¹²⁸Sn in the d5/2–g7/2–s1/2–d3/2–h11/2 shell model with a quadrupole force, spin 2

¹²⁸Sn is modelled as 28 neutrons outside an inert ¹⁰⁰Sn core, in the finite basis of the orbits 1d5/2, 0g7/2, 2s1/2, 1d3/2 and 0h11/2 at ε = 0, 0.2, 2.4, 2.6 and 3 MeV. They interact only through the force −0.02 MeV·(r₁r₂/b²)² P₂(cos θ₁₂) between distinct nucleons, for oscillator orbitals of length b. Bound E, the lowest of the 262 levels with spin I = 2 and either parity.

After allowing for any numerical error, bounds are rounded outwards (lower ones down, upper ones up). Gaps come from the printed numbers.

Some diagonal elements of the interaction V, in MeV:
s1/2–s1/2, J = 0: 0
s1/2–d3/2, J = 1, 2: 0.112, 0.022
s1/2–h11/2, J = 5, 6: 0, 0
d3/2–d3/2, J = 0, 2: −0.121, 0.073
d3/2–h11/2, J = 4…7: −0.091, 0.049, 0.085, −0.055
h11/2–h11/2, J = 0, 2, 4, 6, 8, 10: −0.207, −0.156, −0.056, 0.054, 0.106, 0.011
Between J = 0 pairs in d5/2, g7/2, s1/2, d3/2, h11/2, V ≈ [−0.138, −0.012, −0.194, −0.042, 0; −0.012, −0.144, 0, −0.131, 0; −0.194, 0, 0, −0.158, 0; −0.042, −0.131, −0.158, −0.121, 0; 0, 0, 0, 0, −0.207].

Average over all determinants of (d5/2)⁶ (g7/2)⁸ (s1/2)² (d3/2)⁴ (h11/2)⁸. Pair counts times means of the unrounded V are 15·0.0277 for d5/2–d5/2, 48·0.0017 for d5/2–g7/2, 12·0.0560 for d5/2–s1/2, 24·0.0086 for d5/2–d3/2, 28·0.0206 for g7/2–g7/2, 32·0.0231 for g7/2–d3/2, 8·0.0560 for s1/2–d3/2, 6·0.0403 for d3/2–d3/2 and 28·0.0188 for h11/2–h11/2, with a mean of 0 for the other 177 pairs. With Σε = 40.8, this centroid, taken without regard to spin, is 44.71.

H is the sum over 378 pairs of V + (ε₁ + ε₂)/27, whose lowest eigenvalues are at least −0.290 (J = 0⁺), −0.221 (J = 2⁺), −0.163 (J = 0⁺) and −0.160 (J = 1⁺). So E ≥ 378·(−0.290) ≥ −109.62.

Minimizing ⟨H⟩ over two-body density matrices that obey necessary conditions gives a lower bound. Coupled to good angular momentum, the matrix has 160 entries, with ⟨I²⟩ = 6 (which fixes the spin only on average). D, Q and G require ⟨O†O⟩ ≥ 0 for O = aa, a†a† and a†a, and T1 and T2 require ⟨O†O + OO†⟩ ≥ 0 for a†a†a† and a†a†a, in blocks labelled by the rank and parity of O. Where a row's optimum clearly violates a block not yet imposed, one is named.
conditions | blocks, largest size | E ≥ | gap | violated eigenvalue | time
D | 17, 9 | −80.27 | 30383% | G(1⁺): −74 | 40 ms
DQ | 34, 9 | 43.87 | 105% | G(1⁺): −1.0 | 70 ms
DG | 37, 14 | 42.93 | 334% | Q(0⁺): −0.20 | 0.1 s
DQG | 54, 14 | 44.16 | 34% | T2(17/2⁻): −0.079 | 0.2 s
+T1 | 81, 37 | 44.16 | 34% | T2(17/2⁻): −0.079 | 0.7 s
+T2 | 112, 118 | 44.19 | 27% | – | 14 s
From above, diagonalization in the better parity sector (1,364 states, 1 s) gives 44.30. So 44.19 ≤ E ≤ 44.30 MeV, with the lower bound from the +T2 row, whose own certificate isn't printed. Gaps to that upper bound are shares of 0.41 MeV, the trial state's gain below the centroid.

In the trial state, the DQG certificate's squares make up its gap of 0.14 MeV (G 53%, Q 47%). Of its 20 G blocks, these matter most. Listed, from unrounded values, are the lowest eigenvalue at the DQ optimum, the MeV lost if the block is dropped, its squares' value in the trial state, and the main transitions in its leading square.
block | eigenvalue | loss | value | transitions
(3⁺) | −1.00 | 0.059 | 0.05 | 30% h11/2→h11/2, 27% s1/2→d5/2, 12% d3/2→d5/2
(1⁺) | −1.00 | 0.011 | 0.01 | 67% d3/2→d5/2, 12% g7/2→g7/2, 10% h11/2→h11/2

The orbits' occupations (uncertified), and the number of pairs in the fullest J = 0 state:
optimum | d5/2 | g7/2 | s1/2 | d3/2 | h11/2 | pairs
DQ | 5.99 | 7.99 | 1.21 | 2.00 | 10.81 | 4.29
DQG | 6.00 | 7.99 | 1.78 | 2.90 | 9.33 | 1.17
+T1 | 6.00 | 7.99 | 1.78 | 2.90 | 9.33 | 1.17
+T2 | 6.00 | 7.99 | 1.75 | 2.64 | 9.62 | 1.44
diagonalization | 5.99 | 7.99 | 1.66 | 2.35 | 10.00 | 1.06

With ⟨H⟩ ≤ 44.3 added, the last rung proves that the lowest state has, on average, 5.93 to 6.00 nucleons in d5/2, 7.92 to 8.00 in g7/2, 0.90 to 2.00 in s1/2, 1.95 to 4.00 in d3/2 and 7.99 to 10.22 in h11/2.